Two-electron density-matrix bounds for disulfur dinitride (N₂S₂), (10e, 10o)

The model geometry is planar D2h, with these bond lengths in Å: N1–S1, N2–S1, N1–S2, N2–S2 1.65. Angle: N2–S1–N1 90°. H is the Coulomb Hamiltonian of 10 electrons in the 10 natural orbitals of a ¹Ag CASSCF/cc-pVDZ solution, with 18 inner orbitals (6 ag, 2 b₂g, 1 b₃g, 4 b₁u, 3 b₂u, 2 b₃u) kept full. This finite model is defined by its integrals in double precision, and its lower bounds say nothing about the continuum.

Orbitals (D2h labels; main atomic weights):
1 (ag): σ(N–S); S 3p 53%, N 2p 39%
2 (b₃g): σ(N–S); N 2p 54%, S 3p 44%
3 (b₁u): σ(N–S); S 3p 49%, N 2p 48%
4 (b₂u): σ(N–S); N 2p 72%, S 3p 21%
5 (b₁g): nonbonding π; N 2p 97%
6 (b₃u): π*(N–S); N 2p 65%, S 3p 33%
7 (ag): σ*(N–S); N 2p 34%, S 3p 33%
8 (b₁u): σ*(N–S); N 2p 43%, S 3p 34%
9 (b₃g): σ*(N–S); S 3p 54%, N 2p 43%
10 (b₂u): σ*(N–S); S 3p 55%, N 2s 17%, non-valence 15%

The determinant Φ with occupations |2222200000⟩ lies at −903.7988 hartree. E is H's lowest singlet eigenvalue, in millihartree (mEh) from there, and −E will be called the correlation energy. How closely does each positivity condition bound E, and what does it forbid?

Energy bounds are rounded outwards (lower ones down, upper ones up). The gaps and percentages that follow come from the printed numbers, and are rounded down where marked ≥.

⟨H⟩ is linear in the one- and two-electron density matrices (the moments), so its minimum under conditions that every state obeys is a lower bound, here certified in interval arithmetic. The minimizing moments are called the optimum. With annihilators a, occupations n = a†a and their total N, ⟨B†B⟩ ≥ 0 for any linear combination B of monomials aa (D), a†a† (Q) or a†a (G). For aaa (T1) or a†aa (T2), the three-electron terms cancel in ⟨B†B + BB†⟩ ≥ 0. The moments are spin-invariant, and obey the sum rules ⟨X(N − 10)⟩ = ⟨XS_z⟩ = 0 for X = 1 or a†a. So the 10 electrons form 15 singlet and 30 triplet pairs, as do the 10 holes. The 443 distinct moments fill blocks of these sizes.
operators | Ag | B₁g | B₂g | B₃g | Au | B₁u | B₂u | B₃u
D, Q, spin 0 | 14 | 4 | 4 | 8 | 4 | 8 | 9 | 4
D, Q, spin 1 | 4 | 4 | 4 | 8 | 4 | 8 | 9 | 4
G, spin 0 | 18 | 8 | 8 | 16 | 8 | 16 | 18 | 8
G, spin 1 | 18 | 8 | 8 | 16 | 8 | 16 | 18 | 8
T1, spin 1/2 | 50 | 33 | 32 | 50 | 32 | 50 | 50 | 33
T1, spin 3/2 | 16 | 12 | 16 | 16 | 16 | 16 | 16 | 12
T2, spin 1/2 | 152 | 100 | 96 | 152 | 96 | 152 | 152 | 100
T2, spin 3/2 | 66 | 45 | 48 | 66 | 48 | 66 | 66 | 45

H couples Φ by V = 168 mEh to a function with occupations |2222020000⟩ that lies Δ = 531 above it, so those two alone reach about Δ/2 − √(V² + Δ²/4) = −49. Full CI (2,584 ¹Ag functions) gives a state Ψ with the leading weights |2222200000⟩ 0.892, |2222020000⟩ 0.037, |2221111000⟩ 0.0091, |2212110010⟩ 0.0065, |2122110100⟩ 0.0063, |2112200110⟩ 0.0051 and occupations 1.983, 1.968, 1.968, 1.962, 1.892, 0.108, 0.035, 0.031, 0.029, 0.024. Ψ proves E ≤ −174.583 and is numerically exact, so a lower bound's gap to that is its own slack. Among cheaper upper bounds, CISD (62 functions) gives −158.6, CISDT (282 functions) gives −159.3 and CISDTQ (900 functions) gives −173.89.

In the ladder, Pauli caps each spin orbital at one electron. An eigenvalue is the least value of a condition's mean square over B with coefficients of norm 1, and the last column has those below −10⁻⁵ of the next two conditions, at each optimum.
conditions | E ≥ | gap | gap over −E | seconds | eigenvalues
D | −7843 | 7668.417 | 4392% | 0.2 | Q −3.9, G −20
D+Pauli | −6481 | 6306.417 | 3612% | 0.2 | Q −1.0, G −7.8
DQ | −2872 | 2697.417 | 1545% | 0.2 | G −4.0, T1 −0.50
DG | −197.0 | 22.417 | 13% | 0.3 | Q −0.056, T1 −0.051
DQG | −192.13 | 17.547 | 10% | 0.4 | T1 −0.0083, T2 −0.014
DQG+T1 | −182.34 | 7.757 | 4.4% | 0.9 | T2 −0.0039
DQG+T2 | −175.680 | 1.097 | 0.63% | 4.6 | –
DQG+T1+T2 | −175.680 | 1.097 | 0.63% | 5.2 | –

D alone lets orbital 4 [σ(N–S)] hold 4.02 electrons, and Pauli closes 18% of the D gap.

The D+Pauli optimum violates Q, for example on orbital 4 [σ(N–S)]. For B = a†₄↑a†₄↓, B†B = (1−n₄↑)(1−n₄↓) = 1 − n₄↑ − n₄↓ + n₄↑n₄↓ has the mean 0.006 in Ψ, but −0.688 in that optimum. In all, Q closes 57% of the D+Pauli gap. Imposing this inequality alone gives E ≥ −6464, or 0.5% of the gain from Q.

The DQ optimum violates G, for example on orbitals 5 [nonbonding π] and 6 [π*(N–S)]. For B = a†₅↑a₆↑, B†B = (1−n₅↑)n₆↑ = n₆↑ − n₅↑n₆↑ has the mean 0.053 in Ψ, but −1.500 in that optimum. In all, G closes 99.3% of the DQ gap. Imposing this inequality alone gives E ≥ −2856, or 0.6% of the gain from G. All of G on these 2 orbitals gives E ≥ −2853, or 0.7% of that gain.

The DG optimum violates Q, for example on orbitals 4 [σ(N–S)], 5 [nonbonding π] and 6 [π*(N–S)]. Take B₁ = a†₆↑a†₆↓, B₂ = a†₅↑a†₅↓ and B₃ = a†₄↑a†₄↓.
rounded mean of | Ψ | DG
B₁†B₁ = (1−n₆↑)(1−n₆↓) = 1 − n₆↑ − n₆↓ + n₆↑n₆↓ | 0.933 | 0.932
B₂†B₂ = (1−n₅↑)(1−n₅↓) = 1 − n₅↑ − n₅↓ + n₅↑n₅↓ | 0.041 | 0.047
B₃†B₃ = (1−n₄↑)(1−n₄↓) = 1 − n₄↑ − n₄↓ + n₄↑n₄↓ | 0.006 | 0.005
B₁†B₂ = a₆↓a₆↑a†₅↑a†₅↓ = a†₅↑a†₅↓a₆↓a₆↑ | −0.194 | −0.207
B₁†B₃ = a₆↓a₆↑a†₄↑a†₄↓ = a†₄↑a†₄↓a₆↓a₆↑ | −0.009 | −0.046
B₂†B₃ = a₅↓a₅↑a†₄↑a†₄↓ = a†₄↑a†₄↓a₅↓a₅↑ | 0.003 | −0.008
For B = B₁ + 3B₂ + 3B₃, the last column gives ⟨B†B⟩ = 0.932 + 9×0.047 + 9×0.005 − 6×0.207 − 6×0.046 − 18×0.008 = −0.262, against 0.192 in Ψ. In all, Q closes 22% of the DG gap. Imposing this 3×3 block alone gives E ≥ −196.7, or 6.2% of the gain from Q. All of Q on these 3 orbitals gives E ≥ −196.7, or 6.2% of that gain.

The DQG optimum violates T1, for example on orbitals 1, 4 [σ(N–S)] and 7 [σ*(N–S)]. For B = a₇↑a₄↑a₁↑ (braces are anticommutators), {B†, B} = n₁↑n₄↑n₇↑ + (1−n₁↑)(1−n₄↑)(1−n₇↑) = 1 − n₁↑ − n₄↑ − n₇↑ + n₁↑n₄↑ + n₁↑n₇↑ + n₄↑n₇↑ has the mean 0.002 in Ψ, but −0.002 in that optimum. In all, T1 closes 56% of the DQG gap. Imposing this inequality alone gives E ≥ −192.04, or 0.9% of the gain from T1. All of T1 on these 3 orbitals gives E ≥ −192.04, or 0.9% of that gain.

The DQG optimum violates T2, for example on orbitals 3 [σ(N–S)], 5 [nonbonding π], 6 [π*(N–S)] and 9 [σ*(N–S)]. Take B₁ = a†₆↓a₉↑a₆↑ and B₂ = a†₃↓a₆↑a₅↑.
rounded mean of | Ψ | DQG
{B₁†, B₁} = n₆↑(1−n₆↓)n₉↑ + (1−n₆↑)n₆↓(1−n₉↑) = n₆↓ − n₆↑n₆↓ + n₆↑n₉↑ − n₆↓n₉↑ | 0.012 | 0.010
{B₂†, B₂} = (1−n₃↓)n₅↑n₆↑ + n₃↓(1−n₅↑)(1−n₆↑) | 0.001 | −0.001
{B₁†, B₂} = −[n₆↑ + (1−n₆↑)]a†₃↓a†₉↑a₆↓a₅↑ = −a†₃↓a†₉↑a₆↓a₅↑ | 0.000 | −0.006
The last column's −0.001 for B₂ is already impossible, and the cross term makes it worse. For B = B₁ + 2B₂, ⟨B†B + BB†⟩ = 0.010 − 4×0.001 − 4×0.006 = −0.018, against 0.016 in Ψ. In all, T2 closes 94% of the DQG gap. Imposing this 2×2 block alone gives E ≥ −192.03, or 0.6% of the gain from T2. All of T2 on these 4 orbitals gives E ≥ −191.53, or 3.6% of that gain.

The DQG+T1 optimum violates T2, for example on orbitals 1, 4 [σ(N–S)], 5 [nonbonding π], 6 [π*(N–S)] and 7 [σ*(N–S)]. Take B₁ = a†₅↓a₄↓a₁↑, B₂ = a†₅↑a₄↑a₁↑, B₃ = a†₆↓a₇↓a₁↑ and B₄ = a†₆↑a₇↑a₁↑.
rounded mean of | Ψ | DQG+T1
{B₁†, B₁} = n₁↑n₄↓(1−n₅↓) + (1−n₁↑)(1−n₄↓)n₅↓ = n₅↓ + n₁↑n₄↓ − n₁↑n₅↓ − n₄↓n₅↓ | 0.0519 | 0.0562
{B₂†, B₂} = n₁↑n₄↑(1−n₅↑) + (1−n₁↑)(1−n₄↑)n₅↑ | 0.0504 | 0.0554
{B₃†, B₃} = n₁↑(1−n₆↓)n₇↓ + (1−n₁↑)n₆↓(1−n₇↓) | 0.0137 | 0.0126
{B₄†, B₄} = n₁↑(1−n₆↑)n₇↑ + (1−n₁↑)n₆↑(1−n₇↑) | 0.0121 | 0.0112
{B₁†, B₂} = −[n₁↑ + (1−n₁↑)]a†₄↓a†₅↑a₅↓a₄↑ = −a†₄↓a†₅↑a₅↓a₄↑ | 0.0022 | 0.0040
{B₁†, B₃} = [n₁↑ + (1−n₁↑)]a†₄↓a†₆↓a₇↓a₅↓ = a†₄↓a†₆↓a₇↓a₅↓ | 0.0189 | 0.0229
{B₁†, B₄} = [n₁↑ + (1−n₁↑)]a†₄↓a†₆↑a₇↑a₅↓ = a†₄↓a†₆↑a₇↑a₅↓ | 0.0056 | 0.0085
{B₂†, B₃} = [n₁↑ + (1−n₁↑)]a†₄↑a†₆↓a₇↓a₅↑ = a†₄↑a†₆↓a₇↓a₅↑ | 0.0056 | 0.0085
{B₂†, B₄} = [n₁↑ + (1−n₁↑)]a†₄↑a†₆↑a₇↑a₅↑ = a†₄↑a†₆↑a₇↑a₅↑ | 0.0189 | 0.0229
{B₃†, B₄} = −[n₁↑ + (1−n₁↑)]a†₆↑a†₇↓a₇↑a₆↓ = −a†₆↑a†₇↓a₇↑a₆↓ | 0.0022 | 0.0032
For B = B₁ + B₂ − 2B₃ − 2B₄, the last column gives ⟨B†B + BB†⟩ = 0.0562 + 0.0554 + 4×0.0126 + 4×0.0112 + 2×0.0040 − 4×0.0229 − 4×0.0085 − 4×0.0085 − 4×0.0229 + 8×0.0032 = −0.0108, against 0.0315 in Ψ. In all, T2 closes 86% of the DQG+T1 gap. Imposing this 4×4 block alone gives E ≥ −182.32, or 0.3% of the gain from T2. All of T2 on these 5 orbitals gives E ≥ −182.31, or 0.5% of that gain.

The optima's moments, here and above, are uncertified. In this selection, n with no arrow counts both spins, and S is an orbital's spin.
rounded mean of | Ψ | DQG+T1+T2 | DQG+T1 | DQG | DQ
n₁ | 1.983 | 1.982 | 1.982 | 1.976 | 1.000
n₂ | 1.968 | 1.968 | 1.966 | 1.964 | 1.000
n₃ | 1.968 | 1.967 | 1.961 | 1.959 | 1.000
n₄ | 1.962 | 1.961 | 1.957 | 1.959 | 1.000
n₅ | 1.892 | 1.891 | 1.885 | 1.881 | 1.000
n₆ | 0.108 | 0.109 | 0.116 | 0.120 | 1.000
n₇ | 0.035 | 0.036 | 0.038 | 0.036 | 1.000
n₈ | 0.031 | 0.032 | 0.036 | 0.037 | 1.000
n₉ | 0.029 | 0.030 | 0.031 | 0.036 | 1.000
n₁₀ | 0.024 | 0.025 | 0.028 | 0.032 | 1.000
a†₆↑a†₆↓a₅↓a₅↑ | −0.194 | −0.193 | −0.200 | −0.206 | −0.100
a†₇↑a†₇↓a₄↓a₄↑ | −0.054 | −0.055 | −0.059 | −0.059 | −0.008
a†₈↑a†₈↓a₃↓a₃↑ | −0.051 | −0.052 | −0.064 | −0.065 | 0.338
S₅·S₆ | −0.016 | −0.016 | −0.016 | −0.016 | 1.500
S₄·S₇ | −0.010 | −0.010 | −0.010 | −0.012 | 0.415

So −175.680 ≤ E ≤ −174.583. CISD provably holds at least 158.6/192.13 ≥ 82.5% of the correlation energy by DQG, and 158.6/175.680 ≥ 90.2% by DQG+T1+T2.